26 free fermions in a floor plan of eleven rectangles

· A · ·
B C D ·
E F G H
I J K ·

The lettered columns are 2, 2, 2 and 2 wide, and the rows, from the top, 1, 2, 1 and 1 high. Spinless fermions fill the lowest 26 levels λₙ of the continuum −∇² in their union, which has hard walls. Bound each level and the total energy. Is Weyl's two-term formula a bound?

Bounds are rounded outwards (lower ones down, upper ones up). Gaps and percentages come from the printed numbers.

With area 28, the Li–Yau bound on the sum is 2π×26²/28 ≥ 151.6. Cutting the region into rectangles, and freeing each side that isn't entirely wall, lowers every level. A rectangle's levels are π² times the sum of (half-waves/length)² along x and y:

piece | size | hard on | levels/π²
A | 2×1 | left, right, top | (1/2)² + (1/2)² = 1/2; 1 + (1/2)² = 5/4; too high: (1/2)² + (3/2)² = 5/2
BCDEFGIJK | 6×4 | left, bottom | (1/12)² + (1/8)² = 13/576; (1/4)² + (1/8)² = 5/64; (1/12)² + (3/8)² = 85/576; (5/12)² + (1/8)² = 109/576; (1/4)² + (3/8)² = 13/64; (5/12)² + (3/8)² = 181/576; (7/12)² + (1/8)² = 205/576; (1/12)² + (5/8)² = 229/576; (1/4)² + (5/8)² = 29/64; (7/12)² + (3/8)² = 277/576; (5/12)² + (5/8)² = 325/576; (3/4)² + (1/8)² = 37/64; (3/4)² + (3/8)² = 45/64; (7/12)² + (5/8)² = 421/576; (1/12)² + (7/8)² = 445/576; (1/4)² + (7/8)² = 53/64; (11/12)² + (1/8)² = 493/576; (5/12)² + (7/8)² = 541/576; (3/4)² + (5/8)² = 61/64; (11/12)² + (3/8)² = 565/576; (7/12)² + (7/8)² = 637/576; (13/12)² + (1/8)² = 685/576; (11/12)² + (5/8)² = 709/576; too high: (1/12)² + (9/8)² = 733/576
H | 2×1 | right, bottom, top | (1/4)² + 1 = 17/16; too high: (3/4)² + 1 = 25/16

Hard partitions raise every level:

piece | size | levels/π²
A, H | 2×1 | (1/2)² + 1 = 5/4; too high: 1 + 1 = 2
BCDEFGIJK | 6×4 | (1/6)² + (1/4)² = 13/144; (1/3)² + (1/4)² = 25/144; (1/6)² + (1/2)² = 5/18; (1/2)² + (1/4)² = 5/16; (1/3)² + (1/2)² = 13/36; (1/2)² + (1/2)² = 1/2; (2/3)² + (1/4)² = 73/144; (1/6)² + (3/4)² = 85/144; (1/3)² + (3/4)² = 97/144; (2/3)² + (1/2)² = 25/36; (5/6)² + (1/4)² = 109/144; (1/2)² + (3/4)² = 13/16; (5/6)² + (1/2)² = 17/18; (2/3)² + (3/4)² = 145/144; (1/6)² + 1 = 37/36; 1 + (1/4)² = 17/16; (1/3)² + 1 = 10/9; (1/2)² + 1 = 5/4; 1 + (1/2)² = 5/4; (5/6)² + (3/4)² = 181/144; (7/6)² + (1/4)² = 205/144; (2/3)² + 1 = 13/9; 1 + (3/4)² = 25/16; (1/6)² + (5/4)² = 229/144; too high: (7/6)² + (1/2)² = 29/18

Crouzeix–Raviart levels μₙ on triangles of diameter at most h give 1/λₙ ≤ 1/μₙ + (0.1893h)² (Liu). This proves λ₃₃ ≥ 18.1, which lets the Lehmann–Goerisch method turn 32 piecewise polynomial Ritz functions into lower bounds. Level by level, there are four lower bounds and two upper ones:

n | ≥ cut | ≥ enclosing 8×5 box | ≥ Liu | ≥ Lehmann | ≤ Ritz | ≤ partitioned
1 | 0.22 | 0.54 | 0.81 | 0.81905 | 0.81906 | 0.90
2 | 0.77 | 1.01 | 1.67 | 1.67749 | 1.67750 | 1.72
3 | 1.45 | 1.73 | 2.35 | 2.36873 | 2.36875 | 2.75
4 | 1.86 | 1.78 | 2.98 | 2.99880 | 2.99881 | 3.09
5 | 2.00 | 2.19 | 3.48 | 3.50511 | 3.50513 | 3.57
6 | 3.10 | 2.86 | 4.24 | 4.27318 | 4.27319 | 4.94
7 | 3.51 | 2.96 | 4.81 | 4.84609 | 4.84611 | 5.01
8 | 3.92 | 3.70 | 5.13 | 5.16390 | 5.16391 | 5.83
9 | 4.47 | 4.04 | 6.39 | 6.45723 | 6.45725 | 6.65
10 | 4.74 | 4.16 | 6.61 | 6.66427 | 6.66429 | 6.86
11 | 4.93 | 4.25 | 6.71 | 6.76304 | 6.76305 | 7.48
12 | 5.56 | 4.94 | 7.20 | 7.26968 | 7.26971 | 8.02
13 | 5.70 | 5.43 | 8.20 | 8.27787 | 8.27789 | 9.33
14 | 6.93 | 5.94 | 8.97 | 9.07822 | 9.07828 | 9.94
15 | 7.21 | 6.02 | 9.29 | 9.41041 | 9.41047 | 10.15
16 | 7.62 | 6.47 | 9.87 | 9.99928 | 9.99941 | 10.49
17 | 8.17 | 6.93 | 10.28 | 10.39878 | 10.39884 | 10.97
18 | 8.44 | 7.13 | 10.58 | 10.71089 | 10.71097 | 12.34
19 | 9.26 | 7.40 | 11.06 | 11.19880 | 11.19890 | 12.34
20 | 9.40 | 7.70 | 11.97 | 12.12436 | 12.12455 | 12.34
21 | 9.68 | 7.95 | 12.15 | 12.32037 | 12.32056 | 12.34
22 | 10.48 | 8.78 | 12.18 | 12.33698 | 12.33702 | 12.41
23 | 10.91 | 9.10 | 12.79 | 12.98654 | 12.98681 | 14.06
24 | 11.73 | 9.13 | 13.39 | 13.60448 | 13.60511 | 14.26
25 | 12.14 | 10.02 | 14.53 | 14.75337 | 14.75402 | 15.43
26 | 12.33 | 10.17 | 14.87 | 15.12845 | 15.12901 | 15.70

Below, bracketing sums the cut and partitioned columns, and the finer Liu row and the last row sum theirs. The other rows are separate runs. Rows with a polynomial degree use Lehmann–Goerisch and Ritz, on meshes that are plain or graded towards the re-entrant corners. Liu's totals are compared with the last upper bound.

method | size | total ≥ | total ≤ | gap/upper | time
bracketing | 3 and 3 pieces | 166 | 229 | 28% | –
Liu, h = 0.56 | 550 edges | 182.4 | – | 15% | 70 ms
Liu, h = 0.14 | 9112 edges | 212.5 | – | 1.2% | 1.7 s
degree 2 | 167 functions | no bound, as Ritz value 32 is 19.64 | 227.5 | – | 20 ms
degree 3 | 394 functions | 211.0 | 216.1 | 2.4% | 70 ms
degree 3, graded | 838 functions | 213.1 | 215.8 | 1.3% | 0.1 s
degree 5, graded | 3656 functions | 215.1353 | 215.1386 | 0.0015% | 0.4 s

With perimeter 26, Weyl's (28λ − 26√λ)/(4π) = n − 1/2 gives 1.27, 1.98, 2.63, 3.24, 3.84, 4.42, 4.99, 5.55, 6.11, 6.66, 7.20, 7.75, 8.28, 8.82, 9.35, 9.87, 10.4, 10.9, 11.4, 12.0, 12.5, 13.0, 13.5, 14.0, 14.5, 15.0. It is over 0.6% too high for n = 1, 2, 3, 4, 5, 6, 7, 8, 11, 12, 18, 19, 21, 22, 23 and 24 and over 0.6% too low for n = 9, 14, 15, 16, 20, 25 and 26, so it bounds the levels from neither side. Its total is 219.